Barta's rule for hard-core bosons on a graph of five sites and five bonds

The bonds ⟨ij⟩ are 1–2, 2–3, 2–4, 3–4, 4–5. N bosons, at most one to a site, have H = Σ [V nᵢnⱼ + t(bᵢ†bⱼ + bⱼ†bᵢ)]. Does Barta's rule, that E₀ ≥ min Hψ/ψ for positive ψ, apply to the lowest level E₀ of the sector named? Enclose that level.
  (a) N = 2; t = 2; V = 1; even under the site swap (1 5)(2 4)
  (b) N = 2; t = 3; V = −2; even under the site swap (1 5)(2 4)
  (c) N = 2; t = 1; V = 6; even under the site swap (1 5)(2 4)

Bounds are rounded outwards (lower ones down, upper ones up). Percentages come from the rounded numbers as printed.

(a) The amplitudes (with their weights) are ψ₁ on 11000 (2), ψ₂ on 10100 (2), ψ₃ on 10010 (2), ψ₄ on 10001 (1), ψ₅ on 01100 (2), ψ₆ on 01010 (1). The weight w counts the configurations that share an amplitude, up to a sign. H is symmetric for the squared norm Σ wψ², and ⟨H⟩ = Σ wψ(Hψ)/Σ wψ². Now
  (Hψ)₁ = ψ₁ + 2ψ₂ + 2ψ₃
  (Hψ)₂ = 2ψ₁ + 2ψ₃ + 2ψ₅
  (Hψ)₃ = 2ψ₁ + 2ψ₂ + 2ψ₄ + 2ψ₆
  (Hψ)₄ = 4ψ₃
  (Hψ)₅ = 2ψ₂ + 3ψ₅ + 2ψ₆
  (Hψ)₆ = 4ψ₃ + 4ψ₅ + ψ₆
The rule needs every off-diagonal element of H to be negative or zero. Around ψ₂ → ψ₁ → ψ₃ → ψ₂ the elements are 2, 2, 2. An odd number are positive, and changing the signs of amplitudes keeps the elements' product. So they cannot all be made negative, and the rule does not apply.

For an upper bound, ψ = (−2, −5, 11, −9, 4, −10) has Hψ = (10, 26, −52, 44, −18, 50) and ⟨H⟩ = (−40 − 260 − 1144 − 396 − 144 − 500)/(8 + 50 + 242 + 81 + 32 + 100) = −92/19 ≤ −4.8421. Yet (1, 1, 2, 1, 2, 3) goes to (7, 10, 12, 8, 14, 19), from which the rule would give the false E₀ ≥ 6.

Making every off-diagonal element negative can only lower E₀, as replacing ψ by |ψ| shows, and then the rule holds. That matrix maps (6, 8, 11, 8, 4, 9) to (−32, −42, −62, −44, −22, −51), so E₀ ≥ −17/3 ≥ −5.6667. Completing squares keeps the signs:
  ⟨ψ|H + 5|ψ⟩ = (1/5)(4ψ₃ + 5ψ₄)² + (4/3)(3ψ₁ + ψ₂ + ψ₃)² + (2/3)(2ψ₃ + 2ψ₅ + 3ψ₆)² + (2/15)(3ψ₂ − 2ψ₃ + 10ψ₅)² + (2/255)(26ψ₂ + 17ψ₃)² + (184/85)ψ₂² ≥ 0,
so E₀ ≥ −5.

Hence −5 ≤ E₀ ≤ −4.8421, a gap of 3.3% of the trial energy's depth below the best unsymmetrized configuration (at 0). Numerically (uncertified) E₀ ≈ −4.8456, so the lower bound has 98% of the slack.

(b) Now
  (Hψ)₁ = −2ψ₁ + 3ψ₂ + 3ψ₃
  (Hψ)₂ = 3ψ₁ + 3ψ₃ + 3ψ₅
  (Hψ)₃ = 3ψ₁ + 3ψ₂ + 3ψ₄ + 3ψ₆
  (Hψ)₄ = 6ψ₃
  (Hψ)₅ = 3ψ₂ + ψ₅ + 3ψ₆
  (Hψ)₆ = 6ψ₃ + 6ψ₅ − 2ψ₆
Around ψ₂ → ψ₁ → ψ₃ → ψ₂ the elements are 3, 3, 3, so again the rule does not apply.

For an upper bound, ψ = (2, 3, −7, 5, −4, 10) has Hψ = (−16, −27, 60, −42, 35, −86) and ⟨H⟩ = (−64 − 162 − 840 − 210 − 280 − 860)/(8 + 18 + 98 + 25 + 32 + 100) = −2416/281 ≤ −8.5978. Yet (1, 2, 3, 2, 2, 3) goes to (13, 18, 24, 18, 17, 24), from which the rule would give the false E₀ ≥ 8.

With its off-diagonal elements made negative, H maps (4, 4, 6, 4, 3, 7) to (−38, −39, −57, −36, −30, −68), so E₀ ≥ −10. Better,
  ⟨ψ|H + 9|ψ⟩ = (2ψ₃ + 3ψ₄)² + (2/7)(7ψ₁ + 3ψ₂ + 3ψ₃)² + (1/7)(6ψ₃ + 6ψ₅ + 7ψ₆)² + (4/77)(6ψ₂ + 11ψ₃ − 9ψ₅)² + (1/2233)(174ψ₂ + 113ψ₅)² + (143/29)ψ₅² ≥ 0,
so E₀ ≥ −9.

Hence −9 ≤ E₀ ≤ −8.5978, a gap of 6.1% of the trial energy's depth below the best unsymmetrized configuration (at −2). Numerically E₀ ≈ −8.6049, so the lower bound has 98% of the slack.

(c) Now
  (Hψ)₁ = 6ψ₁ + ψ₂ + ψ₃
  (Hψ)₂ = ψ₁ + ψ₃ + ψ₅
  (Hψ)₃ = ψ₁ + ψ₂ + ψ₄ + ψ₆
  (Hψ)₄ = 2ψ₃
  (Hψ)₅ = ψ₂ + 7ψ₅ + ψ₆
  (Hψ)₆ = 2ψ₃ + 2ψ₅ + 6ψ₆
Around ψ₂ → ψ₁ → ψ₃ → ψ₂ the elements are 1, 1, 1, so again the rule does not apply.

For an upper bound, ψ = (1, 6, −11, 11, −1, 3) has Hψ = (1, −11, 21, −22, 2, −6) and ⟨H⟩ = (2 − 132 − 462 − 242 − 4 − 18)/(2 + 72 + 242 + 121 + 2 + 9) = −107/56 ≤ −1.9107. Yet (3, 1, 2, 1, 1, 3) goes to (21, 6, 8, 4, 11, 24), from which the rule would give the false E₀ ≥ 4.

With its off-diagonal elements made negative, H maps (2, 6, 10, 10, 1, 3) to (−4, −13, −21, −20, −2, −4), so E₀ ≥ −13/6 ≥ −2.1667. Better,
  ⟨ψ|H + 2|ψ⟩ = 2(ψ₃ + ψ₄)² + (1/2)(ψ₃ + ψ₅ + 4ψ₆)² + (1/4)(8ψ₁ + ψ₂ + ψ₃)² + (1/20)(7ψ₂ + 5ψ₃ − 2ψ₅)² + (1/130)(13ψ₂ + 27ψ₅)² + (152/13)ψ₅² ≥ 0,
so E₀ ≥ −2.

Hence −2 ≤ E₀ ≤ −1.9107, a gap of 4.7% of the trial energy's depth below the best unsymmetrized configuration (at 0). Numerically E₀ ≈ −1.9166, so the lower bound has 93% of the slack.